Casimir bounds for V₈ as a cubane with a dangling site on each vertex

All 8 sites are V⁴⁺ (s = 1/2). H = Σ J Sᵢ·Sⱼ over 10 bonds (model values, cm⁻¹):
J = 200 on 1–2, 1–3, 1–4, 1–5, 2–3, 2–4, 2–6, 3–4, 3–7, 4–8
Bound E₀, the lowest of its 256 energies, by splitting H into solvable pieces.

Bounds are rounded outwards (lower ones down, upper ones up). Gaps, the slack and its shares come from the printed numbers.

If H is a sum of pieces, E₀ is at least the sum of their lowest eigenvalues. S(A) sums the spins on the sites A, so S(A)² = Σ s(s+1) + 2Σ Sᵢ·Sⱼ. Two such spins of sizes a and b, coupled to c (written a ⊗ b → c), have S(A)·S(B) = [c(c+1) − a(a+1) − b(b+1)]/2. Images are under the 24 symmetries generated by (3 4)(7 8), (1 2)(5 6) and (2 3)(6 7).

Minimizing each bond, E₀ ≥ −10×200×(1/2)×(1/2 + 1) = −1500. That would need S₁·S(2,3,4,5) = −4×0.75 = −3, below its minimum −1.5.

A star is a site with some of its neighbours. A linear program shares the couplings among stars:
  50 S₁·S(2,3,4,5) ≥ −50×(1/2)×(2 + 1) = −75; likewise S₂·S(1,3,4,6), S₃·S(1,2,4,7) and S₄·S(1,2,3,8)
  50 S₁·S(2,5) ≥ −50×(1/2)×(1 + 1) = −50 [12 images]
Pairs in several pieces get their full J: 4×50 = 200 on 1–2, 1–5 (and pairs equivalent by symmetry). So E₀ ≥ −4×75 − 12×50 = −900. Triangles and tetrahedra such as S(1,2,3,4)² gain nothing. Bicliques such as S(1,2)·S(3,4) gain nothing.

S(A)², S(B)² and S(A)·S(B) commute, so mixed pieces are solvable too, bonded or not:
  75 S₁·S(2,3,4,5) + (75/8) S(2,3,4,5)² is least at 1/2 ⊗ 2 → 3/2: 75×(−3/2) + (75/8)×6 = −225/4 [4 images]
  −(75/4) S₅·S(2,3,4) + (25/8) S(2,3,4)² is least at 1/2 ⊗ 3/2 → 2: −(75/4)×(3/4) + (25/8)×(15/4) = −75/32 [4 images]
  125 S₁·S₅ ≥ −125×(1/2)×(1/2 + 1) = −375/4; likewise S₂·S₆, S₃·S₇ and S₄·S₈
Pairs in several pieces get their full J: 2×75 + 2×75/4 + 2×25/4 = 200 on 1–2; 125 + 75 = 200 on 1–5; 75/4 − 75/4 = 0 on 1–6 (and pairs equivalent by symmetry). Subtract the squares' s(s+1) terms, (375/2)×(3/4) = 1125/8. So E₀ ≥ −4×225/4 − 4×75/32 − 4×375/4 − 1125/8 = −750.

Any state's mean energy bounds E₀ from above. A collinear state with 3, 4, 5, 6 down frustrates 1–2, 3–4 and gives −8×50 + 2×50 = −300. In a coupled state Sᵢ acts as gᵢS(A) (projection theorem), with g = 1 at first. Joining A to B adds the energy K times the product S(A)·S(B), where K = Σ J gᵢgⱼ over the bonds between them:
  Align S(1,7) to 1: g = 1/2.
  Align S(3,5) to 1: g = 1/2.
  S₂ with S₆, 1/2 ⊗ 1/2 → 0: product (0 − 0.75 − 0.75)/2 = −0.75, K = 200, energy −150.
  S₄ with S₈, 1/2 ⊗ 1/2 → 0: product (0 − 0.75 − 0.75)/2 = −0.75, K = 200, energy −150.
  S(1,7) with S(3,5), 1 ⊗ 1 → 0: product (0 − 2 − 2)/2 = −2, K = 3×200×(1/2)×(1/2) = 150, energy −300.
So E₀ ≤ −2×150 − 300 = −600, with S = 0.

method | certified E₀ | relative gap to −682.44
10 bonds | ≥ −1500.00 | 120%
+ 44 stars | ≥ −900.00 | 32%
+ 5 triangles and tetrahedra | ≥ −900.00 | 32%
+ 3 bicliques | ≥ −900.00 | 32%
12 pieces as above | ≥ −750.00 | 9.9%
SDP, ⟨O†O⟩ ≥ 0 for O linear in the spins (4 moments, <0.1 s) | ≥ −900.01 | 32%
SDP, O quadratic (20 moments, <0.1 s) | ≥ −685.12 | 0.39%
collinear | ≤ −300.00 | 56%
coupled | ≤ −600.00 | 12%
diagonalization (blocks ≤ 28, <0.1 s) | −682.45 to −682.44 | 0

Uncertified ⟨Sᵢ·Sⱼ⟩, averaged over images, in the ground state (coupled state in brackets): −0.117 (−0.083) on 1–2, −0.678 (−0.625) on 1–5. The last split's slack, −682.44 + 750 = 67.56, divides among its pieces by how far their means in that state (from unrounded correlations) exceed their minima:
piece | mean | minimum | share with images
125 S₁·S₅ | −84.7 | −93.75 | 54%
75 S₁·S(2,3,4,5) + 9.375 S(2,3,4,5)² | −50.35 | −56.25 | 35%
−18.75 S₅·S(2,3,4) + 3.125 S(2,3,4)² | −0.4 | −75/32 | 12%
Rounding makes the shares total 101%.

Diagonalization finds S = 0 for the ground state. It puts other total spins, led by 1, above −531.02, so at least 151.42 cm⁻¹ higher.